A ground-state bootstrap for a spin-½ chain of period two with XYY, YY, Z and X terms

Each cell n ∈ ℤ has two spins ½, with Pauli matrices (Xₙ, Yₙ, Zₙ) and (X′ₙ, Y′ₙ, Z′ₙ), and

H = Σₙ [−XₙY′ₙYₙ₊₁ + 0.5 Y′ₙYₙ₊₁ + Z′ₙ − 0.75 Xₙ].

Without a trial state, bound ⟨Y′ₙYₙ₊₁⟩ and the energy per cell, e, in every translation-invariant ground state.

Bounds are rounded outwards (lower ones down, upper ones up). Widths and percentages come from the printed bounds.

A ground state is stationary and no local operator A can lower its energy, so ⟨[H, A]⟩ = 0 and ⟨A†[H, A]⟩ ≥ 0. For example,

[H, Xₙ] = 2i(−0.5Y′ₙ₋₁Zₙ + Xₙ₋₁Y′ₙ₋₁Zₙ),
[H, Zₙ] = 2i(0.75Yₙ + 0.5Y′ₙ₋₁Xₙ − Xₙ₋₁Y′ₙ₋₁Xₙ + YₙY′ₙYₙ₊₁),
[H, X′ₙ] = 2i(Y′ₙ − 0.5Z′ₙYₙ₊₁ + XₙZ′ₙYₙ₊₁),
[H, Z′ₙ] = 2i(0.5X′ₙYₙ₊₁ − XₙX′ₙYₙ₊₁).

A semidefinite program over locally translation-invariant density matrices on five spins (ordered 1, 1′, 2, …) gives only ⟨Y′ₙYₙ₊₁⟩ ≥ −1. Each line adds one equation, or the real part of one inequality, rescaled and with its strings translated to the origin. It was picked for its gain and brevity, from up to 12 violated ones tried at that step. Its value at the previous optimum and the program's new bound follow.
- A = 2Y₁X′₁ − 2iY₁Y′₁ − Z₁Y′₁: ⟨11X₁ − 24Z′₁ + 8X₁Z′₁ + 6Y′₁Y₂ + 24X₁Y′₁Y₂⟩ ≥ 20 (was −6.00), and now ⟨Y′ₙYₙ₊₁⟩ ≥ −0.746.
- A = Y₁ − 2Y₁Z′₁ − 2iZ₁Z′₁: ⟨9X₁ + 4Z′₁ − 4X₁Z′₁ − 8Y′₁Y₂ + 12X₁Y′₁Y₂⟩ ≥ 8 (was 2.31), and now ⟨Y′ₙYₙ₊₁⟩ ≥ −0.493.
- A = Y₁X′₁ − iY₁Y′₁: ⟨3X₁ − 4Z′₁ + 3X₁Z′₁ − Y′₁Y₂ + 2X₁Y′₁Y₂⟩ ≥ 4 (was 2.77), and now ⟨Y′ₙYₙ₊₁⟩ ≥ −0.077.
- A = Y′₁Z₂Z′₂: ⟨2X₁Z′₁ − 4X′₁Z₂Z′₂ + 3Y′₁Y₂Z′₂ − 4X₁X₂Z′₂ + 2Y′₁Z₂X′₂Y₃⟩ = 0 (was 1.87), and now ⟨Y′ₙYₙ₊₁⟩ ≥ −0.042.

Starting afresh from ⟨Y′ₙYₙ₊₁⟩ ≤ 1:
- A = Y′₁ + 2Y₂ + 2iZ₂: ⟨10X₁ − 2Z′₁ − 4X′₁Z₂ − 23Y′₁Y₂ + 4X₁X₂ + 24X₁Y′₁Y₂ − 4Y′₁Y₂Y′₂Y₃⟩ ≥ 12 (was −27.00), and now ⟨Y′ₙYₙ₊₁⟩ ≤ 0.613.
- A = X′₁Y₂: ⟨2Z′₁ − 4X₁Z′₁ + 3X′₁Z₂ − 4Y′₁Y₂ + 4X′₁Z₂Y′₂Y₃⟩ = 0 (was −4.94), and now ⟨Y′ₙYₙ₊₁⟩ ≤ 0.467.
- A = X′₁ − iY′₁: ⟨4Z′₁ + Y′₁Y₂ − 2X₁Y′₁Y₂⟩ ≤ −4 (was −1.97), and now ⟨Y′ₙYₙ₊₁⟩ ≤ 0.299.
- A = Y′₁Z₂Z′₂: ⟨2X₁Z′₁ − 4X′₁Z₂Z′₂ + 3Y′₁Y₂Z′₂ − 4X₁X₂Z′₂ + 2Y′₁Z₂X′₂Y₃⟩ = 0 (was −0.36), and now ⟨Y′ₙYₙ₊₁⟩ ≤ 0.289.

Starting afresh from e ≤ 2.224:
- A = X′₁Z₂ − Y′₁Y₂ − iY′₁Z₂: ⟨17X₁ − 18Z′₁ − 10Y′₁Y₂ + 14Z′₁X₂ + 16X₁Y′₁Y₂ − 8Z′₁Y′₂Y₃ + 8Z′₁X₂Y′₂Y₃⟩ ≥ 14 (was −64.62), and now e ≤ 0.276.
- A = 2Y′₁ + iZ₂ + 2Y′₁X₂: ⟨15X₁ − 32Z′₁ − 8X′₁Z₂ − 16Y′₁Y₂ − 32Z′₁X₂ + 8X₁X₂ + 24X₁Y′₁Y₂ − 8Y′₁Y₂Y′₂Y₃⟩ ≥ 8 (was −59.69), and now e ≤ −0.284.
- A = Z₂ + 2iZ′₁Y₂ − 2Z′₁Z₂: ⟨27X₁ + 12Z′₁ − 8X′₁Z₂ − 42Y′₁Y₂ − 12Z′₁X₂ + 16X₁X′₁Z₂ + 56X₁Y′₁Y₂ + 16Z′₁Y′₂Y₃ − 16Z′₁X₂Y′₂Y₃⟩ ≥ 24 (was −51.50), and now e ≤ −0.351.

The state may be averaged over complex conjugation and over the Pauli strings that commute with H, which settles many equations. With the remaining ones that fit the window (for single strings A within it), and the inequalities of all A on k adjacent spins, the bounds are as follows. Where a smaller program happened to certify slightly more, the tables keep its bound. Widths are those of e, relative to the estimate |e| ≈ 1.81996 from the trial state below.

spins | k | equations | ⟨Y′ₙYₙ₊₁⟩ | e | width / |e| | time
3 | 1 | 0 | −0.762 to 0.435 | −1.833 to −0.964 | 48% | 0.07 s
4 | 1 | 0 | −0.762 to 0.435 | −1.833 to −0.964 | 48% | 0.1 s
5 | 3 | 10 | 0.2488 to 0.2565 | −1.8205 to −1.8139 | 0.36% | 0.4 s
6 | 3 | 12 | 0.2488 to 0.2559 | −1.8205 to −1.8139 | 0.36% | 0.6 s
7 | 4 | 104 | 0.25381 to 0.25470 (unconverged) | −1.82010 to −1.81988 (unconverged) | 0.012% | 17 s

A matrix-product state of bond dimension 16 has ⟨Y′ₙYₙ₊₁⟩ = 0.2542 and proves e ≤ −1.81996. On seven spins:

conditions | ⟨Y′ₙYₙ₊₁⟩
equations only | −0.709 to 0.748
equations, k = 1 | −0.652 to 0.265
equations, k = 2 | 0.204 to 0.25456
equations, k = 3 | 0.2504 to 0.2545
equations, k = 4 | 0.25381 to 0.25470 (unconverged)
e ≤ −1.81996 only | 0.2512 to 0.2572
equations, k = 4, e ≤ −1.81996 | 0.25388 to 0.25458 (unconverged)

Without a trial state, the best bounds are 0.25381 ≤ ⟨Y′ₙYₙ₊₁⟩ ≤ 0.2545 and −1.82010 ≤ e ≤ −1.81988. They come from the first table's row for seven spins, except for the upper bound on ⟨Y′ₙYₙ₊₁⟩, from the second table's row “equations, k = 3”. The programs' certificates are not printed.